H₅⁴⁺ as a square pyramid: a lower bound from the local energy, built term by term

An electron moves around these fixed nuclei, with positions (x, y, z) in bohr:
  1: charge 1 at (0, 0, 0.78)
  2: charge 1 at (0.99, 0, −0.2)
  3: charge 1 at (0, 0.99, −0.2)
  4: charge 1 at (−0.99, 0, −0.2)
  5: charge 1 at (0, −0.99, −0.2)
E is the ground-state energy. In atomic units, without the constant repulsion between the nuclei, H = −∇²/2 + V, where V is the sum over the nuclei of −(charge)/(distance from the nucleus). Write Δ for ∇².
A variational calculation with many Gaussians gives E ≈ −3.6670 (computed). The task is to prove a lower bound without a basis set.

Terms that are alike share a coefficient, and are written as sums:
  Σ is over all the nuclei
  Σ_A is over nucleus 1
  Σ_B is over nuclei 2, 3, 4 and 5
  Σ_K is over the pairs (1, 2), (1, 3), (1, 4) and (1, 5), 1.4 apart
  Σ_L is over the pairs (2, 3), (2, 5), (3, 4) and (4, 5), 1.4 apart
  Σ_M is over the pairs (2, 4) and (3, 5), 2.0 apart
  Σ_U is over the triples (1, 2, 4) and (1, 3, 5)
Inside a sum, a, b and d are the electron's distances from the first, second and third nucleus. So |∇a| = 1 and Δa = 2/a, and c = ∇a·∇b is the cosine of the angle between the directions to the two nuclei. Also r² = x² + y² + z².

The local energy of φ = exp(−S) is
  W = Hφ/φ = V + ΔS/2 − |∇S|²/2.
For any state ψ, integration by parts gives ⟨ψ|H − W|ψ⟩ = ∫|∇ψ − ψ∇φ/φ|²/2 ≥ 0, so E ≥ inf W (Barta's inequality). Here S must be finite inside the region. It may have cusps, but no kink across a surface, which would add a delta function to W. W is concave in the coefficients of S, so optimizing them is a convex problem with one constraint for each configuration, and only a few constraints are active. Adding a multiple of f to S changes W at the rate Δf/2 − ∇S·∇f. It can raise the best bound by at most its coefficient times the sum of these rates, weighted by the active constraints' Lagrange multipliers. Limits are for ε → 0⁺. Where W diverges, the constraint is that its leading coefficient is not negative, and the rates are those of that coefficient. The rates use the printed coefficients. Multipliers and optimized values are only computed. The multipliers add up to 1, apart from those where W diverges, and negligible ones are left out. “Proved” means that W ≥ the bound was verified for all configurations by interval arithmetic on boxes, with 1/r as a coordinate far away, and with each pole bounded through its coefficient. Proved bounds are rounded down, and the gaps and their percentages come from the bounds and E as printed.

Start with S = α Σ_A(a) + β Σ_B(a), a product of orbitals on all the nuclei. W's poles at the nuclei must not be negative, so α ≥ 1 and β ≥ 1. But far away all the ∇a are parallel, so |∇S|² tends to at least 25, and the best bound is only −25/2. S needs each cusp only near its own nucleus.

Each new term comes from a scan of simple ones, with additive constants sized from the variational calculation. Every candidate in turn is added, with all the coefficients roughly optimized, and one is picked by how close its bound comes to the computed E, with a penalty for a long formula. The other candidates shown are sampled afterwards, favouring those that gain, but leaving out any that beat it or nearly tie. Pairs of the candidates shown are tried too, though some may be skipped. A pair is kept only if it looks clearly better than those tried that include the term picked and have no tiny coefficient. The search also tries dropping a term that it added earlier, or changing any additive constant in it. These tries are reported only when they are adopted.

Round 1. About 140 candidates are tried for a term γf, including these:
  f = Σ_L(1/(2 + ab)), Δf = Σ_L(−2a/(b(2 + ab)²) − 2b/(a(2 + ab)²) − 2c/(2 + ab)² + 2a²/(2 + ab)³ + 2b²/(2 + ab)³ + 4abc/(2 + ab)³).
  f = Σ_U(abd/(a + b + d)³).
  f = ln(Σ(exp(−1.2a))), for which, with m for the sum, ∇m = Σ((−1.2 exp(−1.2a))∇a), Δm = Σ((1.44 − 2.4/a) exp(−1.2a)) and Δf = Δm/m − |∇m|²/m².
  f = Σ_K((a − b)²/(a + b)²), Δf = Σ_K(4(a − b)/(a(a + b)²) − 4(a − b)/(b(a + b)²) + 4(1 − c)/(a + b)² − 4(a − b)²/(a(a + b)³) − 4(a − b)²/(b(a + b)³) + 12(1 + c)(a − b)²/(a + b)⁴).
  f = Σ_M(ab/(1 + a + b)), Δf = Σ_M(2a/(b(1 + a + b)) + 2b/(a(1 + a + b)) + 2c/(1 + a + b) − 2a(2 + c)/(1 + a + b)² − 2b(2 + c)/(1 + a + b)² + 4ab(1 + c)/(1 + a + b)³).
  f = Σ_K(b/(1 + a)), Δf = Σ_K(2/(b(1 + a)) − 2b/(a(1 + a)²) − 2c/(1 + a)² + 2b/(1 + a)³).
With all the coefficients optimized again:
  f | best γ | bound
  Σ_L(1/(2 + ab)) | −2.6 | −4.73
  Σ_U(abd/(a + b + d)³) | 12 | −4.74
  ln(Σ(exp(−1.2a))) | −1.2 | −3.77
  Σ_K((a − b)²/(a + b)²) | −0.37 | −4.82
  Σ_M(ab/(1 + a + b)) | 1.8 | −4.63
  Σ_K(b/(1 + a)) | −0.80 | −7.08
Keep ln(Σ(exp(−1.2a))), so that S = α Σ_A(a) + β Σ_B(a) + γ ln(Σ(exp(−1.2a))).
With γ = −1.25, β = 0.138 and α = 0.22, E ≥ −3.777 is proved, which leaves a gap of 0.11 to the computed E.
At the optimum, the active constraints are:
  (1) (0, 0, −0.53), 1.0 from nuclei 2, 3, 4 and 5: multiplier 0.58
  (2) (0, 0, 1.13), 0.35 from nucleus 1: multiplier 0.33
  (3) (0, 1.25, −0.3), 0.28 from nucleus 3: multiplier 0.09

Round 2. About 130 candidates are tried for a term δf, including these:
  f = Σ_K(b/(3 + a)), Δf = Σ_K(2/(b(3 + a)) − 2b/(a(3 + a)²) − 2c/(3 + a)² + 2b/(3 + a)³).
  f = Σ_L(ln(a² + b²)), Δf = Σ_L(12/(a² + b²) − 4a²/(a² + b²)² − 4b²/(a² + b²)² − 8abc/(a² + b²)²).
  f = Σ_K((a − b)²), Δf = Σ_K(12 − 4a/b − 4b/a − 4c).
  f = √(2 + r²), Δf = 3/√(2 + r²) − r²/((2 + r²)√(2 + r²)).
  f = Σ_M(1/(a² + b²)), Δf = Σ_M(−12/(a² + b²)² + 8a²/(a² + b²)³ + 8b²/(a² + b²)³ + 16abc/(a² + b²)³).
  f = Σ_L(ln(a + b)), Δf = Σ_L(2/(a(a + b)) + 2/(b(a + b)) − 2(1 + c)/(a + b)²).
  f = z²/(2 + r²), Δf = 2/(2 + r²) − 14z²/(2 + r²)² + 8r²z²/(2 + r²)³.
With all the coefficients optimized again:
  f | rates at (1), (2), (3) | weighted sum | best δ | bound
  Σ_K(b/(3 + a)) | 0.63, −1.8, −0.15 | −0.24 | −0.090 | −3.760
  Σ_L(ln(a² + b²)) | 4.5, −5.9, −5.1 | 0.20 | no gain (meaning under about 1% of what is left to gain)
  Σ_K((a − b)²) | 3.6, −18, −6.1 | −4.4 | −0.0040 | −3.762
  √(2 + r²) | 0.59, −0.54, −0.73 | 0.098 | 1.1 | −3.706
  Σ_M(1/(a² + b²)) | −1.6, 0.66, 0.69 | −0.65 | −0.039 | −3.758
  Σ_L(ln(a + b)) | 1.4, −3.1, −2.0 | −0.39 | −0.046 | −3.766
  z²/(2 + r²) | −0.33, −1.2, 0.16 | −0.57 | −0.036 | −3.760
Keep √(2 + r²), so that S = α Σ_A(a) + β Σ_B(a) + γ ln(Σ(exp(−1.2a))) + δ√(2 + r²).
With δ = 1.1, γ = −1.502, β = −0.088 and α = −0.028, E ≥ −3.707 is proved, which leaves a gap of 0.040.
At the optimum, the active constraints are:
  (1) (0.67, 0.67, 0.13), 0.81 from nuclei 2 and 3: multiplier 0.96
  (2) (0, 1.16, −0.24), 0.17 from nucleus 3: multiplier 0.04
  (3) (ε, 0, 0.78), on nucleus 1: εW → α − 0.685γ − 1 (to three digits), multiplier 0.095

Round 3. About 120 candidates are tried for a term ηf, including these:
  f = Σ_L(ab/(3 + a + b)), Δf = Σ_L(2a/(b(3 + a + b)) + 2b/(a(3 + a + b)) + 2c/(3 + a + b) − 2a(2 + c)/(3 + a + b)² − 2b(2 + c)/(3 + a + b)² + 4ab(1 + c)/(3 + a + b)³).
  f = Σ_M(1/(1 + ab)), Δf = Σ_M(−2a/(b(1 + ab)²) − 2b/(a(1 + ab)²) − 2c/(1 + ab)² + 2a²/(1 + ab)³ + 2b²/(1 + ab)³ + 4abc/(1 + ab)³).
  f = Σ_M(ln(1 + (a − b)²)), Δf = Σ_M(4(a − b)/(a(1 + (a − b)²)) − 4(a − b)/(b(1 + (a − b)²)) + 4(1 − c)/(1 + (a − b)²) + 8(a − b)²(c − 1)/(1 + (a − b)²)²).
  f = Σ_U(1/(a + b + d)).
  f = ln(1.5 Σ_A(exp(−2a)) + Σ_B(exp(−2a))).
  f = Σ_K(b/(3 + a)).
With all the coefficients optimized again:
  f | rates at (1), (2), (3) | weighted sum | best η | bound
  Σ_L(ab/(3 + a + b)) | 0.073, 1.4, 0 | 0.13 | 0.063 | −3.702
  Σ_M(1/(1 + ab)) | 0.29, −2.1, 0 | 0.19 | no gain
  Σ_M(ln(1 + (a − b)²)) | −2.8, −2.5, 0 | −2.8 | −0.0057 | −3.692
  Σ_U(1/(a + b + d)) | 0.17, 0.27, −0.26 | 0.15 | 0.066 | −3.698
  ln(1.5 Σ_A(exp(−2a)) + Σ_B(exp(−2a))) | 0.69, −5.3, −1.7 | 0.29 | 0.091 | −3.690
  Σ_K(b/(3 + a)) | 0.019, 0.32, −0.62 | −0.028 | −0.034 | −3.705
Keep ln(1.5 Σ_A(exp(−2a)) + Σ_B(exp(−2a))), so that S = α Σ_A(a) + β Σ_B(a) + γ ln(Σ(exp(−1.2a))) + δ√(2 + r²) + η ln(1.5 Σ_A(exp(−2a)) + Σ_B(exp(−2a))).
With η = 0.09, δ = 1.2, γ = −1.783, β = −0.143 and α = −0.048, E ≥ −3.691 is proved, which leaves a gap of 0.024.
At the optimum, the active constraints are:
  (1) (0.57, 0.57, −0.13), 0.71 from nuclei 2 and 3: multiplier 0.43
  (2) (0, 1.44, −0.5), 0.54 from nucleus 3: multiplier 0.32
  (3) (0.22, 0.22, 0.48), 0.43 from nucleus 1: multiplier 0.25

Round 4. About 110 candidates are tried for a term ζf, including these:
  f = Σ_L(ln(0.2 + (a − b)²)), Δf = Σ_L(4(a − b)/(a(0.2 + (a − b)²)) − 4(a − b)/(b(0.2 + (a − b)²)) + 4(1 − c)/(0.2 + (a − b)²) + 8(a − b)²(c − 1)/(0.2 + (a − b)²)²).
  f = Σ_M(ln(a + b)), Δf = Σ_M(2/(a(a + b)) + 2/(b(a + b)) − 2(1 + c)/(a + b)²).
  f = Σ_M(1/(a + b)), Δf = Σ_M(−2/(a(a + b)²) − 2/(b(a + b)²) + 4(1 + c)/(a + b)³).
  f = ln(Σ(1/(0.5 + a)²)), for which, with m for the sum, ∇m = Σ((−2/(0.5 + a)³)∇a), Δm = Σ(6/(0.5 + a)⁴ − 4/(a(0.5 + a)³)) and Δf = Δm/m − |∇m|²/m².
  f = ln(0.5 Σ_A(exp(−2a)) + Σ_B(exp(−2a))).
  f = Σ_A(1/(1 + a²)), Δf = Σ_A(8a²/(1 + a²)³ − 6/(1 + a²)²).
With all the coefficients optimized again:
  f | rates at (1), (2), (3) | weighted sum | best ζ | bound
  Σ_L(ln(0.2 + (a − b)²)) | 16, −5.2, 11 | 8.0 | 0.00049 | −3.6872
  Σ_M(ln(a + b)) | 0.54, −1.6, 0.63 | −0.12 | −0.017 | −3.6886
  Σ_M(1/(a + b)) | −0.12, 0.60, −0.16 | 0.10 | 0.028 | −3.6881
  ln(Σ(1/(0.5 + a)²)) | 0.22, 1.6, −0.55 | 0.47 | 0.0082 | −3.6867
  ln(0.5 Σ_A(exp(−2a)) + Σ_B(exp(−2a))) | −0.13, 1.1, −0.52 | 0.17 | 0.075 | −3.6831
  Σ_A(1/(1 + a²)) | 0.23, 0.37, −1.5 | −0.16 | −0.0097 | −3.6890
Keep ln(0.5 Σ_A(exp(−2a)) + Σ_B(exp(−2a))), so that S = α Σ_A(a) + β Σ_B(a) + γ ln(Σ(exp(−1.2a))) + δ√(2 + r²) + η ln(1.5 Σ_A(exp(−2a)) + Σ_B(exp(−2a))) + ζ ln(0.5 Σ_A(exp(−2a)) + Σ_B(exp(−2a))).
With ζ = 0.07, η = 0.08, δ = 1.2, γ = −1.946, β = −0.154 and α = −0.083, E ≥ −3.6839 is proved, which leaves a gap of 0.017.
At the optimum, the active constraints are:
  (1) (0, 1.5, −0.4), 0.55 from nucleus 3: multiplier 0.39
  (2) (0.45, 0.45, 0.13), 0.78 from nuclei 2 and 3: multiplier 0.3
  (3) (0.64, 0.27, −0.03), 0.47 from nucleus 2: multiplier 0.2
  (4) (0, 0, 0.4), 0.38 from nucleus 1: multiplier 0.11

Round 5. About 110 candidates are tried for a term κf, including these:
  f = Σ_K(1/(a² + b²)), Δf = Σ_K(−12/(a² + b²)² + 8a²/(a² + b²)³ + 8b²/(a² + b²)³ + 16abc/(a² + b²)³).
  f = Σ_B(ln(1 + a²)), Δf = Σ_B(6/(1 + a²) − 4a²/(1 + a²)²).
  f = 1/(2 + r²), Δf = 8r²/(2 + r²)³ − 6/(2 + r²)².
  f = z²/(2 + r²)², Δf = 2/(2 + r²)² − 28z²/(2 + r²)³ + 24r²z²/(2 + r²)⁴.
  f = Σ_K((a − b)²/(a + b)²).
  f = Σ_B(1/(2 + a²)), Δf = Σ_B(8a²/(2 + a²)³ − 6/(2 + a²)²).
With all the coefficients optimized again:
  f | rates at (1), (2), (3), (4) | weighted sum | best κ | bound
  Σ_K(1/(a² + b²)) | 1.5, −2.0, −1.3, −5.9 | −0.92 | −0.0022 | −3.6815
  Σ_B(ln(1 + a²)) | −3.5, 2.3, 3.1, 3.2 | 0.30 | 0.013 | −3.6800
  1/(2 + r²) | 0.30, −0.20, −0.21, −0.58 | −0.049 | −0.034 | −3.6822
  z²/(2 + r²)² | 0.034, 0.15, 0.16, 0.0059 | 0.091 | 0.099 | −3.6783
  Σ_K((a − b)²/(a + b)²) | 0.66, 2.0, 0.78, −2.9 | 0.69 | 0.0033 | −3.6817
  Σ_B(1/(2 + a²)) | 0.56, −0.45, −0.63, −0.50 | −0.098 | −0.045 | −3.6802
Keep z²/(2 + r²)², so that S = α Σ_A(a) + β Σ_B(a) + γ ln(Σ(exp(−1.2a))) + δ√(2 + r²) + η ln(1.5 Σ_A(exp(−2a)) + Σ_B(exp(−2a))) + ζ ln(0.5 Σ_A(exp(−2a)) + Σ_B(exp(−2a))) + κz²/(2 + r²)².
With κ = 0.1, ζ = 0.08, η = 0.05, δ = 1.23, γ = −1.895, β = −0.1546 and α = −0.087, E ≥ −3.6787 is proved, which leaves a gap of 0.012.
At the optimum, the active constraints are:
  (1) (0.44, 0.44, 0.5), 0.68 from nucleus 1: multiplier 0.43
  (2) (0.26, 0.71, −0.16), 0.38 from nucleus 3: multiplier 0.28
  (3) (0, 1.28, −0.44), 0.38 from nucleus 3: multiplier 0.14
  (4) (0, 0, 1.7), 0.92 from nucleus 1: multiplier 0.08
  (5) (0, 0, −1.5), 1.6 from nuclei 2, 3, 4 and 5: multiplier 0.07

Round 6. About 110 candidates are tried for a term νf, including these:
  f = ln(0.2 + r²), Δf = 6/(0.2 + r²) − 4r²/(0.2 + r²)².
  f = Σ_M(1/(a² + b²)).
  f = Σ_A(ln(2 + a²)), Δf = Σ_A(6/(2 + a²) − 4a²/(2 + a²)²).
  f = Σ_U(ln(a + b + d)).
  f = Σ_L(ln(2 + (a − b)²)), Δf = Σ_L(4(a − b)/(a(2 + (a − b)²)) − 4(a − b)/(b(2 + (a − b)²)) + 4(1 − c)/(2 + (a − b)²) + 8(a − b)²(c − 1)/(2 + (a − b)²)²).
  f = z/√(0.2 + r²), Δf = 3r²z/((0.2 + r²)²√(0.2 + r²)) − 5z/((0.2 + r²)√(0.2 + r²)).
With all the coefficients optimized again:
  f | rates at (1), (2), (3), (4), (5) | weighted sum | best ν | bound
  ln(0.2 + r²) | −0.55, 0.56, −2.1, −2.1, −1.9 | −0.67 | −0.0042 | −3.6760
  Σ_M(1/(a² + b²)) | 0.31, −0.23, 0.65, 0.41, 0.65 | 0.24 | 0.013 | −3.6766
  Σ_A(ln(2 + a²)) | 0.68, 0.21, −1.0, −0.58, −1.0 | 0.095 | 0.021 | −3.6771
  Σ_U(ln(a + b + d)) | 0.25, 0.96, −1.5, −1.9, −1.5 | −0.091 | −0.0081 | −3.6780
  Σ_L(ln(2 + (a − b)²)) | 0.61, −1.3, −2.5, 0.85, 1.5 | −0.28 | −0.0035 | −3.6778
  z/√(0.2 + r²) | −0.95, 0.46, 0.47, −0.42, 0.54 | −0.21 | −0.011 | −3.6765
Keep ln(0.2 + r²), so that S = α Σ_A(a) + β Σ_B(a) + γ ln(Σ(exp(−1.2a))) + δ√(2 + r²) + η ln(1.5 Σ_A(exp(−2a)) + Σ_B(exp(−2a))) + ζ ln(0.5 Σ_A(exp(−2a)) + Σ_B(exp(−2a))) + κz²/(2 + r²)² + ν ln(0.2 + r²).
With ν = −0.0042, κ = 0.12, ζ = 0.085, η = 0.04, δ = 1.22, γ = −1.875, β = −0.1486 and α = −0.0844, E ≥ −3.6763 is proved, which leaves a gap of 0.0093.

In all, S = −0.0844 Σ_A(a) − 0.1486 Σ_B(a) − 1.875 ln(Σ(exp(−1.2a))) + 1.22√(2 + r²) + 0.04 ln(1.5 Σ_A(exp(−2a)) + Σ_B(exp(−2a))) + 0.085 ln(0.5 Σ_A(exp(−2a)) + Σ_B(exp(−2a))) + 0.12z²/(2 + r²)² − 0.0042 ln(0.2 + r²)
gives E ≥ −3.6763. The gap is 0.25% of the binding energy, −E.